6 repelling beads joined by 10 springs

Classical beads a to f move in three dimensions. Each of the springs ab, ac, ae, af, bc, be, bf, cd, cf, de has the energy r²/2, and each of the 15 pairs of beads adds 1/r, r being their distance. Springs can cross. Enclose the lowest energy E₀.

Bounds are rounded outwards (lower ones down, upper ones up), the best c down, and energies in other dimensions up. Gaps come from the printed bounds.

For any w > 0, 1/r ≥ m(w) − wr²/2 with m = (3/2)w^(1/3), and equality at w = 1/r³. Giving each pair a weight w leaves Σ m(w) plus a quadratic form in the positions, with the matrix Ω = L − L(w), where L is the springs' graph Laplacian and L(w) that of the weights. So Ω ⪰ 0 proves E₀ ≥ Σ m(w).

Equal weights. The degrees are 4, 4, 4, 2, 3, 3, and det(λ − L) = λ(λ − 3)(λ − 5)(λ³ − 12λ² + 44λ − 46). Its lowest nonzero root, 1.7857, must cover the eigenvalue 6w of L(w), so w = 0.2976 (rounded down) and E₀ ≥ 15.02.

Paths. There are 10, 5 pairs at graph distances D = 1, 2. Try w = c/D³. By Cauchy–Schwarz a pair's r² is at most D times the sum of r² along a shortest path, so it loads each spring there by c/D², shared equally among such paths. The loads, divided by c, are
cd: 1 + (7/3)/4 = 1.5833
ae be de: 1 + (4/3)/4 = 1.3333
cf: 1 + 1/4 = 1.25
ac bc: 1 + (5/6)/4 = 1.2083
af bf: 1 + (1/2)/4 = 1.125
ab: 1
Loads up to 1 keep Ω ⪰ 0, so c ≈ 0.6316. The unrounded c gives m ≈ 1.2870, 0.6435 and E₀ ≥ 16.08. Testing Ω directly allows c = 0.7721, for 17.20.

Free weights. E is convex in the Gram matrix of the beads, so its minimum in 5 dimensions is easy to find, and its unrounded distances give the best w, here rounded down.
pairs | D | r | w | m
ab | 1 | 0.933 | 1.23 | 1.60716
ac bc | 1 | 1.062 | 0.834 | 1.41193
ae be | 1 | 1.147 | 0.663 | 1.30796
af bf | 1 | 1.054 | 0.855 | 1.42368
cd | 1 | 1.236 | 0.53 | 1.21390
cf | 1 | 1.081 | 0.791 | 1.38724
de | 1 | 1.156 | 0.647 | 1.29736
ad bd | 2 | 1.756 | 0.184 | 0.85316
ce | 2 | 1.393 | 0.369 | 1.07589
df | 2 | 2.263 | 0.0862 | 0.66261
ef | 2 | 1.954 | 0.134 | 0.76758
Ω has the diagonal 0.234, 0.234, 0.642, 0.369, 0.524, 0.279, and exact elimination finds only the positive pivots 0.234, 0.008, 0.523, 0.004, 0.001. So E₀ ≥ 18.0052. Weights of 14 digits (<0.01 s) give 18.011158, and with the best of 150 descents in 3D,
18.011158 ≤ E₀ ≤ 18.011159.

Relative to the upper bound, the gap is 17% with equal weights, 11% with paths, 4.5% with the best c and under 0.0001% with free weights. The relaxed optimum spans 3 dimensions (numerically), with Σx² = 3.23, 1.18, 0.435 along its principal axes. The best energies found in 1D (20.9729) and in 2D (18.4904) obey the same bound.